Sturmian bounds for LiHeH₂⁶⁺ as a piece of the face-centred cubic lattice

Nuclei 1–4, of charges 2, 3, 1, 1, are fixed at (0,0,1), (1,0,0), (2,0,1) and (3,1,1), in units of 1.2/√2. An electron in ℝ³, at distances r₁, …, r₄ from them, has H = −½Δ − 2/r₁ − 3/r₂ − 1/r₃ − 1/r₄ in atomic units. We enclose its ground energy E.

Bounds are rounded outwards (lower ones down, upper ones up), and the ratios Mv/v up for E's lower bound and down for its upper one. Gaps and percentages of −E come from the printed bounds.

The point group is C₁, and no two sites are equivalent. The table gives the distances Rᵢⱼ, the potential of the other charges Zⱼ, and ⟨H⟩ (rounded up) in each nucleus's own 1s orbital. Distances, overlaps and matrices are shown rounded, but used unrounded.
site | to 1 | to 2 | to 3 | to 4 | Σ Zⱼ/Rᵢⱼ | 1s energy
1 | 0 | 1.2 | 1.70 | 2.68 | 3.46 | −5.38
2 | 1.2 | 0 | 1.2 | 2.08 | 2.98 | −7.47
3 | 1.70 | 1.2 | 0 | 1.2 | 4.51 | −4.23
4 | 2.68 | 2.08 | 1.2 | 0 | 3.02 | −3.27
Site 2 gives E ≤ −7.47, and merging all 7 units of charge gives E ≥ −24.5.

In the inner product of −½Δ + k²/2, k/rᵢ = Σₙ Pᵢₙ/n, where Pᵢₙ projects on the n² Sturmians of shell n about site i (hydrogen orbitals, all with exponent k). So H ≥ −k²/2 exactly when K = Σ ZᵢPᵢₙ/n is at most k (Birman–Schwinger). Past shell N, replacing 1/n by 1/(N+1) raises K and gives a lower bound on E, while replacing it by 0 gives an upper bound. As Σₙ Pᵢₙ = 1, either leaves a finite matrix.

For N = 1, K ≤ 3.5 + ½Σ ZᵢPᵢ₁, and that sum's nonzero eigenvalues are those of Mᵢⱼ = S(Rᵢⱼ)Zⱼ, with the overlap S(R) = (1+kR)e^(−kR). For a positive v, the top one lies between the least and greatest (Mv)ᵢ/vᵢ (Collatz–Wielandt). At k = 5.1, S(1.2) = 0.016, S(1.70) = 0.0017 and the rest are under 0.0005. Here are M and a v:
M | 1 | 2 | 3 | 4 | v | Mv/v
1 | 2 | 0.047 | 0.002 | <0.001 | 1 | 2.049
2 | 0.031 | 3 | 0.016 | <0.001 | 1 | 3.048
3 | 0.003 | 0.047 | 1 | 0.016 | 1 | 1.066
4 | <0.001 | 0.001 | 0.016 | 1 | 1 | 1.017
So K ≤ 3.5 + 3.048/2 ≤ 5.1, and E ≥ −13.005.
For the upper bound, K ≥ Σ ZᵢPᵢ₁. At k = 3.05, S(1.2) = 0.120, S(1.70) = 0.035, S(2.08) = 0.013 and S(2.68) = 0.0026. Here are M and a v:
M | 1 | 2 | 3 | 4 | v | Mv/v
1 | 2 | 0.360 | 0.035 | 0.003 | 1 | 3.438
2 | 0.240 | 3 | 0.120 | 0.013 | 4 | 3.059
3 | 0.070 | 0.360 | 1 | 0.120 | 0 | –
4 | 0.005 | 0.039 | 0.120 | 1 | 0 | –
So K reaches 3.059 ≥ 3.05, and E ≤ −4.65125.

More shells, with k tuned, give these bounds in interval arithmetic.
N | functions | tail 7/(N+1) | lower | upper | gap/(−E) | time
1 | 4 | 7/2 | −12.6 | −4.7 | 105% | 30 ms
2 | 20 | 7/3 | −9.48 | −5.56 | 52% | 20 ms
3 | 56 | 7/4 | −8.39 | −6.44 | 26% | 30 ms
4 | 120 | 7/5 | −7.98 | −6.93 | 14% | 50 ms
6 | 364 | 1 | −7.72 | −7.34 | 5.1% | 0.2 s
8 | 816 | 7/9 | −7.64 | −7.45 | 2.5% | 0.9 s
10 | 1540 | 7/11 | −7.61 | −7.50 | 1.5% | 4.9 s
From N = 6 to 10 the gap falls like N^−2.4. The upper bound passes site 2's −7.47 by N = 10. An uncertified Ritz calculation in 226 Gaussians gives −7.57.

A cut only misprices the weight beyond it. Here, uncertified, are the N = 10 trial state's weights ⟨Pᵢₙ⟩ in percent, the Gaussians' ⟨1/rᵢ⟩ = −∂E/∂Zᵢ, and the same derivative of the N = 2 lower bound.
site | n=1 | 2 | 3 | 4 | 5 | 6 | 7 | n>7 | ⟨1/rᵢ⟩ | at N=2
1 | 4.8 | 13.8 | 29.3 | 24.6 | 8.6 | 5.5 | 3.0 | 10.4 | 0.939 | 1.46
2 | 88.4 | 9.6 | 1.3 | 0.3 | 0.1 | 0.1 | 0.1 | 0.1 | 2.89 | 4.19
3 | 1.9 | 11.5 | 30.7 | 27.8 | 8.9 | 5.6 | 2.9 | 10.7 | 0.860 | 1.43
4 | <0.1 | 0.3 | 2.5 | 10.8 | 23.1 | 22.3 | 10.7 | 30.3 | 0.484 | 1.40
So ⟨−½Δ⟩ ≈ −7.569 + 2×0.939 + 3×2.89 + 0.860 + 0.484 ≈ 4.3. Cutting only some sites from 8 shells to 2 drops the lower bound from −7.640 to −8.262 for {1} (8.3% of −E), −8.203 for {4} (7.5%), −7.926 for {3} (3.8%) and −7.653 for {2} (0.17%).

Taking one nucleus away, with the others fixed, releases its repulsion less the rise in E:
removed | N | new E | repulsion lost | net energy released
1 | 12 | [−5.861, −5.808] | [6.92, 6.93] | [5.11, 5.30]
2 | 12 | [−3.024, −3.000] | [8.94, 8.95] | [4.33, 4.48]
3 | 12 | [−6.752, −6.692] | [4.51, 4.52] | [3.59, 3.78]
4 | 12 | [−7.103, −7.064] | [3.02, 3.03] | [2.47, 2.64]
Losing nucleus 1 provably releases most among these.